Free energy of the Ising model with couplings of both signs on the triangular lattice with two types of bond

The infinite triangular lattice has sites A, B and C in each cell (x,y). With a bare letter meaning cell 0, the bonds of type 1 are the translates of A–B, A–B(−1,0), A–B(0,−1), A–C, A–C(0,−1) and A–C(1,−1); those of type 2 are the translates of B–C, B–C(1,0) and B–C(1,−1). Each site has a spin + or −, and δᵢⱼ is 1 for equal spins and 0 otherwise. The Boltzmann weight has a factor (5/6)^δᵢⱼ for each bond of type 1 and 3^δᵢⱼ for each bond of type 2. Up to a shift of the energy's zero, that is H = −ΣJσᵢσⱼ with βJ₁ = −0.091 and βJ₂ = 0.549. Z sums these weights on a box of N sites with free boundaries. Bound p = lim (ln Z)/N, which is −βf per site.

Bounds are rounded outwards (lower ones down, upper ones up). Gaps and percentages come from the printed numbers.

Give the states +, − independent probabilities (3/11, 8/11) on A; (24/25, 1/25) on B and C. By Gibbs–Bogoliubov, p is at least any state's entropy plus its mean log weight, here 0.3073 + (32/55) ln(5/6) + 0.9232 ln 3, so p ≥ 1.2154.

Order the sites by y, then x, then letter, and write the weight as a product of one factor W per site, which depends on that site and on a few earlier ones, its shield. Summing over the last site turns its W into a number R(shield), and so on backwards, so each site multiplies Z by between min R and max R. Moving a positive factor from some sites in one W to their translates in another leaves p unchanged, and can make R more even. Each site is numbered 0, and its shield 1, 2, … is the first k of its list, but always includes those before the semicolon, with which it interacts.
A: B(−1,0), C(1,−1), C(0,−1), B(0,−1); C(2,−1), C(−1,0), B(1,−1), C(3,−1), C(−2,0), B(2,−1), C(4,−1)
B: A, C(1,−1); B(−1,0), C(2,−1), B(1,−1), C(−1,0), C(3,−1), B(2,−1), C(−2,0), C(4,−1), B(−2,0)
C: B, A, B(−1,0); C(−1,0), C(2,−1), C(−2,0), C(3,−1), B(−2,0), C(−3,0), B(1,−1), C(1,−1)
Shield states are listed up to reversing all spins.

With nothing moved, only the sites that interact with site 0 matter.
A: W = (5/6)^(δ₀₁ + δ₀₂ + δ₀₃ + δ₀₄), so R(++++) = 0.482 + 1 = 1.482, R(++−−) = R(+−+−) = R(+−−+) = 2×0.6944 ≈ 1.389, and otherwise R = 1.412.
B: W = (5/6)^δ₀₁ · 3^δ₀₂, so R(++) = 5/2 + 1 = 7/2, R(+−) = 5/6 + 3 = 23/6.
C: W = (5/6)^δ₀₂ · 3^(δ₀₁ + δ₀₃), so R(+++) = 15/2 + 1 = 17/2, R(++−) = R(+−−) = 5/2 + 3 = 11/2, R(+−+) = 9 + 5/6 = 59/6.
Hence, rounding outwards, 1.388 × 7/2 × 11/2 ≤ e^(3p) ≤ 1.483 × 23/6 × 59/6, and 1.095 ≤ p ≤ 1.342.

At k = 2, move factors from 1,2 of B to 0,2 of A; 2,3 of C to 0,1 of A and 1,2 of C to 0,1 of B.
A: W = (5/6)^(δ₀₁ + δ₀₂ + δ₀₃ + δ₀₄) · (7/8)^δ₀₂ · (11/12)^δ₀₁, so R(++++) = 0.387 + 1 = 1.387, R(+++−) = R(++−+) = 0.4642 + 0.8333 ≈ 1.298, R(++−−) = 0.557 + 0.694 = 1.251, R(+−++) = 0.5305 + 0.7292 ≈ 1.260, R(+−+−) = R(+−−+) = 0.6366 + 0.6076 ≈ 1.244, R(+−−−) = 0.764 + 0.506 = 1.270.
B: W = (5/6)^δ₀₁ · 3^δ₀₂ · (8/7)^δ₁₂ · (11/12)^δ₀₁, so R(++) = 55/21 + 8/7 = 79/21, R(+−) = 55/72 + 3 = 271/72.
C: W = (5/6)^δ₀₂ · 3^(δ₀₁ + δ₀₃) · (12/11)^(δ₁₂ + δ₂₃), so R(+++) = 1080/121 + 144/121 = 1224/121, R(++−) = R(+−−) = 30/11 + 36/11 = 6, R(+−+) = 9 + 5/6 = 59/6.
Hence, rounding outwards, 1.244 × 79/21 × 6 ≤ e^(3p) ≤ 1.387 × 271/72 × 1224/121, and 1.111 ≤ p ≤ 1.323.

At k = 3, move factors from 1,2 of B to 0,2 of A; 1,3 of B to 0,1 of A; 2,3 of C to 0,1 of A; 1,2 of C to 0,1 of B and 1,3 of C to 0,3 of B.
A: W = (5/6)^(δ₀₁ + δ₀₂ + δ₀₃ + δ₀₄) · (8/9)^δ₀₂ · (18/19)^δ₀₁ · (12/13)^δ₀₁, so R(++++) = 0.375 + 1 = 1.375, R(+++−) = R(++−+) = 0.450 + 0.833 = 1.283, R(++−−) = 0.540 + 0.694 = 1.234, R(+−++) = 0.506 + 0.741 = 1.247, R(+−+−) = R(+−−+) = 0.6073 + 0.6173 ≈ 1.225, R(+−−−) = 0.729 + 0.514 = 1.243.
B: W = (5/6)^δ₀₁ · 3^δ₀₂ · (9/8)^δ₁₂ · (19/18)^δ₁₃ · (12/13)^δ₀₁ · (5/3)^δ₀₃, so R(+++) = 475/104 + 19/16 = 1197/208, R(++−) = 135/52 + 15/8 = 465/104, R(+−+) = 475/351 + 19/6 = 3173/702, R(+−−) = 10/13 + 5 = 75/13.
C: W = (5/6)^δ₀₂ · 3^(δ₀₁ + δ₀₃) · (13/12)^(δ₁₂ + δ₂₃) · (3/5)^δ₁₃, so R(+++) = 169/32 + 169/240 = 2873/480, R(++−) = R(+−−) = 65/24 + 13/4 = 143/24, R(+−+) = 27/5 + 1/2 = 59/10.
Hence, rounding outwards, 1.224 × 465/104 × 59/10 ≤ e^(3p) ≤ 1.375 × 75/13 × 2873/480, and 1.158 ≤ p ≤ 1.287.

At k = 4, move factors from 1,2 of B to 0,2 of A; 2,3 of B to 4,0 of B; 2,4 of B to 4,0 of C; 2,3 of C to 0,1 of A; 1,2 of C to 0,1 of B and 1,3 of C to 0,3 of B.
A: W = (5/6)^(δ₀₁ + δ₀₂ + δ₀₃ + δ₀₄) · (7/8)^δ₀₂ · (13/14)^δ₀₁, so R(++++) = 0.392 + 1 = 1.392, R(+++−) = R(++−+) = 0.4702 + 0.8333 ≈ 1.304, R(++−−) = 0.5642 + 0.6944 ≈ 1.259, R(+−++) = 0.5374 + 0.7292 ≈ 1.267, R(+−+−) = R(+−−+) = 0.6448 + 0.6076 ≈ 1.252, R(+−−−) = 0.774 + 0.506 = 1.280.
B: W = (5/6)^δ₀₁ · 3^δ₀₂ · (8/7)^δ₁₂ · (5/4)^(δ₀₄ − δ₂₃) · (10/11)^δ₂₄ · (13/14)^δ₀₁ · (8/5)^δ₀₃, so R(++++) = 4.690, R(+++−) = 4.539, R(++−+) = 4.677, R(++−−) = 2.653 + 2.286 = 4.939, R(+−++) = 4.548, R(+−+−) = 1.126 + 3.409 = 4.535, R(+−−+) = 4.614, R(+−−−) = 4.926.
C: W = (5/6)^δ₀₂ · 3^(δ₀₁ + δ₀₃) · (11/10)^δ₀₄ · (14/13)^(δ₁₂ + δ₂₃) · (5/8)^δ₁₃, so R(++++) = 5.980 + 0.725 = 6.705, R(+++−) = 5.4364 + 0.7973 ≈ 6.234, R(++−+) = R(+−−−) = 2.9615 + 3.2308 ≈ 6.192, R(++−−) = R(+−−+) = 2.692 + 3.554 = 6.246, R(+−++) = 6.1875 + 0.5208 ≈ 6.708, R(+−+−) = 5.625 + 0.573 = 6.198.
Hence, rounding outwards, 1.252 × 4.534 × 6.192 ≤ e^(3p) ≤ 1.392 × 4.939 × 6.709, and 1.186 ≤ p ≤ 1.278.

Next, arbitrary moved factors are optimized for each side separately, the lower one by a local search. The upper bound is then the Markov entropy decomposition, which replaces the entropy per site by that of a site given its shield. Gaps are relative to Δ = p − 1.0601, the gain over uniformly random states, which is 0.178 at the midpoint of the best bounds.
k | shield states | p ≥ | p ≤ | gap/Δ | time
2 | 14 | 1.226 | 1.309 | 47% | 0.2 s
3 | 16 | 1.228 | 1.278 | 28% | 0.2 s
4 | 24 | 1.230 | 1.258 | 16% | 0.3 s
5 | 48 | 1.231 | 1.256 | 14% | 0.3 s
7 | 192 | 1.233 | 1.245 | 6.7% | 0.7 s
9 | 768 | 1.2342 | 1.2431 | 5.0% | 3 s
11 | 3,072 | 1.2349 | 1.2409 | 3.4% | 59 s

Adding C(2,−1) for B and C(−1,0) for C at k = 4 divides the gap by 1.8, while adding C(2,−1) for A, B(1,−1) for B and C(2,−1) for C at k = 5 removes 11% of it. The Bethe approximation, 1.2284, lies 3.7% of Δ below the best lower bound. At k = 7, the upper bound is 1.342 with nothing moved, no better with one-site factors, 1.246 with pairs, no better with triples and 1.245 with four-site factors, as with all factors.

The local distribution that attains the k = 11 upper bound has, uncertified, ⟨δᵢⱼ⟩ = 0.336 on type 1 and ⟨δᵢⱼ⟩ = 0.835 on type 2, against 0.291 and 0.923 in the product state. With the weight 3^(δᵢⱼ) changed to w^(δᵢⱼ), w = 5/2 gives p ≤ 1.0956 and w = 18/5 gives p ≤ 1.4002. As p is convex in ln w, with slope ⟨δᵢⱼ⟩ on type 2, chords to p ≥ 1.2349 prove 0.76 ≤ ⟨δᵢⱼ⟩ ≤ 0.91, averaged over bonds of type 2.